Three lower bounds compared for a well between two plateaus

(a) A particle on the line has H = −d²/dx² + V with V = 36 tanh⁴x − tanh x (ħ²/2m = 1). E₀ is its lowest energy. Bound E₀ by a solvable potential, by a factorization and by Temple's inequality.
(b) As in (a), with V = 36 tanh⁴x − 9 tanh x.

Bounds are rounded outwards (lower ones down, upper ones up), and energy variances are rounded up. Gaps, percentages and ratios of misses come from the rounded numbers as printed.

(a) Put t = tanh x ∈ (−1, 1), so that t′ = 1 − t² and V = 36t⁴ − t, which tends to 37 on the left and 35 on the right.

The Rosen–Morse potential V₀ = 12t² − t has levels eₙ = 12 − (3 − n)² − (1/4)/(3 − n)² while 3 − n > √2/2, and a continuum from 11. Since
  V − V₀ + 1 = 36t⁴ − 12t² + 1 = 36(t² − 1/6)² ≥ 0
min–max gives E₀ ≥ 107/36 − 1 = 71/36.

For real W(x), integrating ‖ψ′ + Wψ‖² by parts gives H = A†A + U, with A = d/dx + W and U = V + W′ − W². As A†A ≥ 0, E₀ ≥ inf U, and a number lies under U if the difference can be written with no negative term. With W = bt³ + at, U = −b²t⁶ + (−2ab − 3b + 36)t⁴ + (−a² − a + 3b)t² − t + a, and inf U is largest near a = 2.65 and b = 3.06. For W = 3t³ + 5t/2,
  W′ = −9t⁴ + 13t²/2 + 5/2 and W² = 9t⁶ + 15t⁴ + 25t²/4
  U = −9t⁶ + 12t⁴ + t²/4 − t + 5/2
  U − 9/4 = −9t⁶ + 12t⁴ + t²/4 − t + 1/4 = (t − 1/3)²[(t + 1/3)²[9(t + 1)(1 − t) + 1] + 23/24] + (13/8)(t − 1/9)² ≥ 0
so E₀ ≥ 9/4 = 2.25.

Let E₁ be the bottom of the rest of the spectrum. The Rosen–Morse potential V₀ = 20t² − t has levels eₙ = 20 − (4 − n)² − (1/4)/(4 − n)² while 4 − n > √2/2, and a continuum from 19. Since
  V − V₀ + 25/9 = 36t⁴ − 20t² + 25/9 = 36(t² − 5/18)² ≥ 0
min–max gives E₁ ≥ 395/36 − 25/9 = 295/36 > 8. If E₁ ≥ ρ, then (H − E₀)(H − ρ) ≥ 0, so a state of mean energy η < ρ and variance σ² gives Temple's bounds η − σ²/(ρ − η) ≤ E₀ ≤ η.

For ψ = φ = sech⁴x, (H − 4)ψ = (36t⁴ − 20t² − t)φ. Averaging over the normalized φ², (n + 8)⟨tⁿ⁺¹⟩ = n⟨tⁿ⁻¹⟩, so ⟨t⟩ = 0, ⟨t²⟩ = 1/9, ⟨t³⟩ = 0, ⟨t⁴⟩ = 1/33, ⟨t⁵⟩ = 0, ⟨t⁶⟩ = 5/429 and ⟨t⁸⟩ = 7/1287. Then
  (ψ, (H − 4)ψ) = ⟨36t⁴ − 20t² − t⟩ = 12/11 − 20/9 = −112/99
  ‖(H − 4)ψ‖² = ⟨1296t⁸ − 1440t⁶ − 72t⁵ + 400t⁴ + 40t³ + t²⟩ = 1008/143 − 2400/143 + 400/33 + 1/9 = 3215/1287
so η = 4 − 112/99 = 284/99 and σ² = 3215/1287 − (112/99)² < 1.22. Thus E₀ ≥ 284/99 − 1.22/(8 − 284/99) > 2.630.

So 2.630 ≤ E₀ ≤ 2.869, a gap of 8.1% of the zero-point energy (2.95). Numerically (uncertified) E₀ ≈ 2.8101. On the same scale the lower bounds 1.972, 2.250 and 2.630 miss it by 28%, 19% and 6.1%, and the upper by 2.0%. Here Temple's inequality comes 0.5601/0.1801 ≈ 3.1 times closer than the factorization.

(b) Put t = tanh x ∈ (−1, 1), so that t′ = 1 − t² and V = 36t⁴ − 9t, which tends to 45 on the left and 27 on the right.

The Rosen–Morse potential V₀ = 130t²/9 − 80t/9 has levels eₙ = 130/9 − (10/3 − n)² − (1600/81)/(10/3 − n)² while 10/3 − n > 2√10/3, and a continuum from 50/9. Since
  V − V₀ + 8/5 = 36t⁴ − 130t²/9 − t/9 + 8/5 = 36(t² − 1/5)² + (1 − t)(2t/45 + 7/45) + 1/225 ≥ 0
min–max gives E₀ ≥ 14/9 − 8/5 = −2/45.

With W = kt² + bt + a, U = (36 − k²)t⁴ − (2bk + 2k)t³ − (2ak + b² + b)t² + (−2ab + 2k − 9)t + b − a², and inf U is largest near a = −1.06, b = 2.33 and k = 2.94. For W = 3t² + 2t − 1,
  W′ = −6t³ − 2t² + 6t + 2 and W² = 9t⁴ + 12t³ − 2t² − 4t + 1
  U = 27t⁴ − 18t³ + t + 1
  U − 7/8 = 27t⁴ − 18t³ + t + 1/8 = 27(t² − t/3 − 1/16)² + (3/8)(t − 1/6)² + 7/768 ≥ 0
so E₀ ≥ 7/8 > 0.87.

The Rosen–Morse potential V₀ = 99t²/4 − 9t has levels eₙ = 99/4 − (9/2 − n)² − (81/4)/(9/2 − n)² while 9/2 − n > 3√2/2, and a continuum from 63/4. Since
  V − V₀ + 13/3 = 36t⁴ − 99t²/4 + 13/3 = 36(t² − 11/32)² + 61/768 ≥ 0
min–max gives E₁ ≥ 1063/98 − 13/3 = 1915/294 > 13/2.

For ψ = φ = e^x·sech⁴x, (H − 3)ψ = (36t⁴ − 20t² − t)φ. Averaging over the normalized φ², (n + 8)⟨tⁿ⁺¹⟩ = n⟨tⁿ⁻¹⟩ + 2⟨tⁿ⟩, so ⟨t⟩ = 1/4, ⟨t²⟩ = 1/6, ⟨t³⟩ = 1/12, ⟨t⁴⟩ = 2/33, ⟨t⁵⟩ = 5/132, ⟨t⁶⟩ = 25/858 and ⟨t⁸⟩ = 7/429. Then
  (ψ, (H − 3)ψ) = ⟨36t⁴ − 20t² − t⟩ = 24/11 − 10/3 − 1/4 = −185/132
  ‖(H − 3)ψ‖² = ⟨1296t⁸ − 1440t⁶ − 72t⁵ + 400t⁴ + 40t³ + t²⟩ = 3024/143 − 6000/143 − 30/11 + 800/33 + 10/3 + 1/6 = 3607/858
so η = 3 − 185/132 = 211/132 and σ² = 3607/858 − (185/132)² < 2.24. Thus E₀ ≥ 211/132 − 2.24/(13/2 − 211/132) > 1.14.

So 1.14 ≤ E₀ ≤ 1.60, a gap of 11% of the zero-point energy (4.16). Numerically (uncertified) E₀ ≈ 1.480. On the same scale the lower bounds −0.05, 0.87 and 1.14 miss it by 37%, 15% and 8.2%, and the upper by 2.9%. Here Temple's inequality comes 0.61/0.34 ≈ 1.8 times closer than the factorization.